Electrons at fillings 1/9, 2/7 and 3/7 of the n = 1 Landau level, near a stronger dielectric

Spin-polarized electrons on the infinite plane are confined to the n = 1 Landau level, with ν particles per flux quantum. Lengths are in magnetic lengths ℓ, and energies in e²/ℓ. A half-space with 3 times the host's permittivity begins at distance 3, which gives each unit charge an image −0.5. The pair potential is v(r) = 1/r − 0.5/√(r² + 36), with transform v̂(k) = 2π(1 − 0.5 exp(−6k))/k. The level's form factor is F = 1 − (1/2)x, with x = k². We bound ε, the least interaction energy per particle less the uniform mean field, in this projected model.

Bounds are rounded outwards: lower ones and their terms down, and upper ones (the trial states' energies) up. Gaps and percentages come from the printed numbers.

The guiding centres Rⱼ have a structure factor s = ⟨|Σⱼ exp(ik·Rⱼ)|²⟩/N ≥ 0, averaged over angles and without the mean density's peak. Write x = k² and [f] = ∫s f exp(−x/2) dx. A particle has on average aₘ = 2ν − 2(−1)ᵐ + [Lₘ] ≥ 0 partners of relative angular momentum m, with Laguerre's Lₘ(x). The statistics make aₘ = 0 for even m. With U = (1 − (1/2)x)² v̂/(4π), ε = ε₀ + [U]/2, where ε₀ = −½∫U exp(−x/2) dx = −0.43126, rounded down. Since s ≥ 0, any W ≤ U has [W] ≤ [U]. A certificate is a W whose moment the constraints bound from below. Interval arithmetic proves each inequality for all x > 0.

Those are the pair constraints. For three-fermion operators O, ⟨O†O + OO†⟩ ≥ 0 gives matrix conditions on the same unknowns. T2 is for a pair with odd m and a hole with angular momentum j about it, up to some m + j. Its diagonal is aₘ/4 + [ψ] ≥ 1, where ψ = 2(i!/(i + l)!) xˡ Lᵢ⁽ˡ⁾(x)² exp(−x/2), i = min(m, j) and l = |m − j|. T1 is for three particles, up to some total angular momentum, and starts with 3a₁ + a₃ ≥ 16 − 16/(3ν).

ν = 1/9.
W = 0.2563L₀ + 0.105L₁ + 0.1638L₂ + 0.053L₃ + 0.0199L₄ + 0.0071L₅ = 0.6051 − 0.7067x + 0.5132x²/2 − 0.2036x³/6 + 0.0554x⁴/24 − 0.0071x⁵/120 ≤ U

x | 0.5 | 1.1 | 2 | 4.9 | 7 | 12.9
U | 0.3949 | 0.0964 | 0 | 0.4749 | 1.181 | 4.135
W | 0.3118 | 0.0963 | −0.0183 | 0.4746 | 1.140 | 4.132

So [W] = 0.5498 − 1.2102ν + 0.105a₁ + 0.053a₃ + 0.0071a₅, and ε ≥ −0.43126 + 0.20766 = −0.22360.

ν = 2/7.
W = 0.14L₀ + 0.023L₁ + 0.113L₂ + 0.022L₃ + 0.005L₄ + 0.001L₅ = 0.304 − 0.34x + 0.219x²/2 − 0.052x³/6 + 0.01x⁴/24 − 0.001x⁵/120 ≤ U

x | 0.5 | 1 | 2.2 | 4 | 7.8 | 10 | 15 | 20.1
U | 0.3949 | 0.1248 | 0.0034 | 0.2500 | 1.506 | 2.530 | 5.454 | 9.134
W | 0.1603 | 0.0652 | 0.0030 | 0.2395 | 1.503 | 2.521 | 5.357 | 8.001

So [W] = 0.424 − 0.608ν + 0.023a₁ + 0.022a₃ + 0.001a₅, and ε ≥ −0.43126 + 0.12514 = −0.30612.

ν = 3/7. Use T2 for m = 1 and j = 2, with ψ = x(2 − x)² exp(−x/2). The optimum with pair constraints alone violates it, with a₁/4 + [ψ] = 0.694.
W = 0.1059L₀ + 0.016575L₁ + 0.0882L₂ + 0.007L₃ + 0.0351ψ = 0.217675 − 0.213975x + 0.1092x²/2 − 0.007x³/6 + 0.0351ψ ≤ U

x | 0.5 | 1 | 1.8 | 4 | 6.7 | 12.3
U | 0.3949 | 0.1248 | 0.0037 | 0.2500 | 1.067 | 3.781
W | 0.1549 | 0.0784 | 0.0036 | 0.2367 | 1.066 | 3.773

So [W] ≥ 0.19881 + 0.0044a₃ + 0.0351(a₁/4 + [ψ] − 1) + 0.0026(3a₁ + a₃ − 32/9), and ε ≥ −0.43126 + 0.09940 = −0.33186.

Upper bounds come from Hartree–Fock states. Uniform occupation gives νε₀, and each density wave adds its direct energy less its exchange.

State | ν = 1/9 | ν = 2/7 | ν = 3/7
uniform occupation | −0.0479 | −0.1232 | −0.1848
stripes | −0.1672 (period 6.4) | −0.2520 (period 5.1) | −0.2938 (period 5)
triangular Wigner crystal | −0.1999 | −0.2712 | −0.2930
triangular crystal of 2-particle bubbles | −0.1054 | −0.2547 | −0.3008
triangular crystal of 3-particle bubbles | – | −0.2110 | −0.2878

Optimized lower bounds follow, first from the pair constraints up to a given m, and last with one group of them left out.

Constraints | ν = 1/9 | ν = 2/7 | ν = 3/7 | Time
s ≥ 0 alone | −0.4313 | −0.4313 | −0.4313 | –
m ≤ 1 | −0.4313 | −0.4313 | −0.4313 | 0.04 s
m ≤ 3 | −0.2513 | −0.3074 | −0.3372 | 0.09 s
m ≤ 5 | −0.2235 | −0.3052 | −0.3371 | 0.06 s
m ≤ 7 | −0.2131 | −0.3043 | −0.3370 | 0.07 s
m ≤ 11 | −0.2068 | −0.3038 | −0.3366 | 0.08 s
m ≤ 15 | −0.2060 | −0.3035 | −0.3365 | 0.1 s
m ≤ 19 | −0.2060 | −0.3034 | −0.3364 | 0.1 s
pairs and T1 to 15 | −0.2060 | −0.3034 | −0.3309 | 0.2 s
pairs and T2 to 4 | −0.2060 | −0.3034 | −0.3316 | 0.2 s
pairs and T2 to 10 | −0.2060 | −0.2973 | −0.3248 | 0.3 s
pairs and T1 to 15 and T2 to 16 | −0.2059 | −0.2938 | −0.3220 | 1.2 s
m ≤ 19 without the statistics' zeros | −0.2060 | −0.3046 | −0.3369 | –
m ≤ 19 without aₘ ≥ 0 | −0.2897 | −0.3175 | −0.3403 | –

With gaps relative to the best trial state's gain over uniform occupation:
At ν = 1/9, −0.2059 ≤ ε ≤ −0.1999 (3.9%); T1 and T2 close 1.6% of the gap that pairs leave.
At ν = 2/7, −0.2938 ≤ ε ≤ −0.2712 (15%); T1 and T2 close 30% of the gap that pairs leave.
At ν = 3/7, −0.3220 ≤ ε ≤ −0.3008 (18%); T1 and T2 close 40% of the gap that pairs leave.

The first amplitudes at the relaxations' optima are uncertified, and 0 means under 0.0005.

m | 1 | 3 | 5 | 7
pseudopotential Vₘ | 0.342 | 0.247 | 0.168 | 0.133
ν = 1/9: aₘ with pair constraints | 0 | 0 | 0 | 0
with T1 and T2 | 0 | 0 | 0 | 0
in the best trial state | 0 | 0.0007 | 0.01 | 0.06
ν = 2/7: aₘ with pair constraints | 0 | 0 | 2.73 | 3.58
with T1 and T2 | 0.24 | 0 | 2.68 | 1.23
in the best trial state | 0.13 | 0.89 | 1.81 | 1.74
ν = 3/7: aₘ with pair constraints | 0.88 | 0 | 5.19 | 1.67
with T1 and T2 | 1.16 | 0.44 | 3.04 | 1.89
in the best trial state | 1.21 | 1.09 | 1.87 | 2.22